An exciton in a polarizable monolayer in a magnetic field

The Rytova–Keldysh attraction with screening length r₀ = 5 is v = ∫₀^∞ e^(−t) dt/√(r² + 25t²). In excitonic units the relative motion in the continuum plane has H = −½∇² + V, with V = −v + 0.0000125r² for equal masses and zero pseudomomentum in a field B = 0.01. Enclose E, the lowest level with angular momentum m = 0.

Bounds are rounded outwards (lower ones down, upper ones up), and coefficients so as to lower each tangent and raise the parabola. Gaps and percentages come from the printed numbers.

Near 0, v ≈ 0.2 ln(5.615/r) + 0.04r, and far out v ≈ 1/r − 25/r³. Since V ≥ −1/r, the Coulomb level with no nodes, n = 1/2, gives E ≥ −1²/(2·0.5²) = −2. V is convex in 1/r, so it lies above its tangent at r = 1.2, −0.1844 − 0.1976/r. Hence E ≥ −0.1844 − 0.1976²/(2·0.5²) ≥ −0.2625. V is concave in r², so it lies below the parabola −0.2943 + 0.009351r² that touches at r = 2.7. Its frequency is ω = √0.018702, so E ≤ −0.2943 + ω ≤ −0.1575.

The positive function ψ = (r + 1.4)^(0.742) exp(−0.599r) has
  Hψ/ψ = V − 0.1794005 + 0.0345/r + 0.709458/(r + 1.4) + 0.095718/(r + 1.4)².
Interval arithmetic shows that this exceeds −0.215 everywhere, so by Barta's theorem E does too.
Some values, each from the unrounded v:
r | r·v | V | tangent | parabola | Hψ/ψ
0.07 | 0.0616 | −0.880 | −3.01 | −0.294 | −0.0393
0.2 | 0.135 | −0.675 | −1.17 | −0.294 | −0.201
0.6 | 0.281 | −0.469 | −0.514 | −0.291 | −0.212
1 | 0.379 | −0.379 | −0.382 | −0.285 | −0.212
2 | 0.538 | −0.269 | −0.283 | −0.257 | −0.214
4 | 0.705 | −0.176 | −0.234 | −0.145 | −0.212
6 | 0.793 | −0.132 | −0.217 | 0.0423 | −0.208
10 | 0.881 | −0.0869 | −0.204 | 0.641 | −0.200

Temple's E ≥ ⟨H⟩ − variance/(ρ − ⟨H⟩) needs a floor ρ under all but one level of m = 0. The tangent at r = 4.5, with n = 3/2, gives −0.0489 − 0.5104²/(2·1.5²) ≥ −0.1068. That is used as ρ. The trial φ = (1 + 0.7r)exp(−0.7r) has Hφ = (0.49 − 0.1715r)exp(−0.7r) + Vφ, so ⟨H⟩ ≈ 0.081667 − 0.293013 + 0.000085 = −0.211261, the first term being kinetic, with variance 3.95e-4. Subtracting 3.95e-4/0.104 gives E ≥ −0.2151.

Lehmann's and Ritz's bounds from (1 + αr)exp(−αr), with a geometric sequence of α chosen afresh in each row. The moments (uncertified) are Ritz's, and the variance is that of the mixture with the highest Temple bound. Gaps are relative to the last ⟨v⟩.
functions | first α | ratio | ⟨r⟩ | ⟨v⟩ | variance | lower | upper | gap/⟨v⟩ | seconds, given the α
1 | 0.7 | – | 2.22 | 0.293 | 4.0e-4 | −0.2151 | −0.2112 | 0.014 | 0.05
2 | 0.63 | 3 | 2.41 | 0.283 | 6.6e-5 | −0.21238 | −0.21174 | 0.0022 | 0.02
3 | 0.63 | 3 | 2.41 | 0.283 | 2.6e-5 | −0.21198 | −0.21174 | 8.4e-4 | 0.03
5 | 0.3 | 2 | 2.38 | 0.284 | 1.5e-5 | −0.21192 | −0.21177 | 5.3e-4 | 0.04
8 | 0.008 | 3 | 2.37 | 0.285 | 1.1e-6 | −0.211807 | −0.211796 | 3.9e-5 | 0.1
12 | 0.08 | 2 | 2.37 | 0.285 | 1.5e-8 | −0.21179719 | −0.21179705 | 4.9e-7 | 0.08

So −0.21179719 ≤ E ≤ −0.21179705. Half of the variance comes from r < 0.17 with one function, and from r < 0.016 with 12. Relative to ⟨v⟩, the earlier lower bounds fall short of the best upper one by 627% (Coulomb), 18% (tangent) and 1.1% (Barta).

Varying B:
B | tangent | parabola | lower | upper
0.0035 | −0.2626 | −0.1576 | −0.21189 | −0.21188
0.007 | −0.2626 | −0.1575 | −0.21185 | −0.21184
0.01 | −0.2625 | −0.1575 | −0.21180 | −0.21179
0.014 | −0.2625 | −0.1574 | −0.21171 | −0.21170
0.028 | −0.2625 | −0.1569 | −0.21114 | −0.21113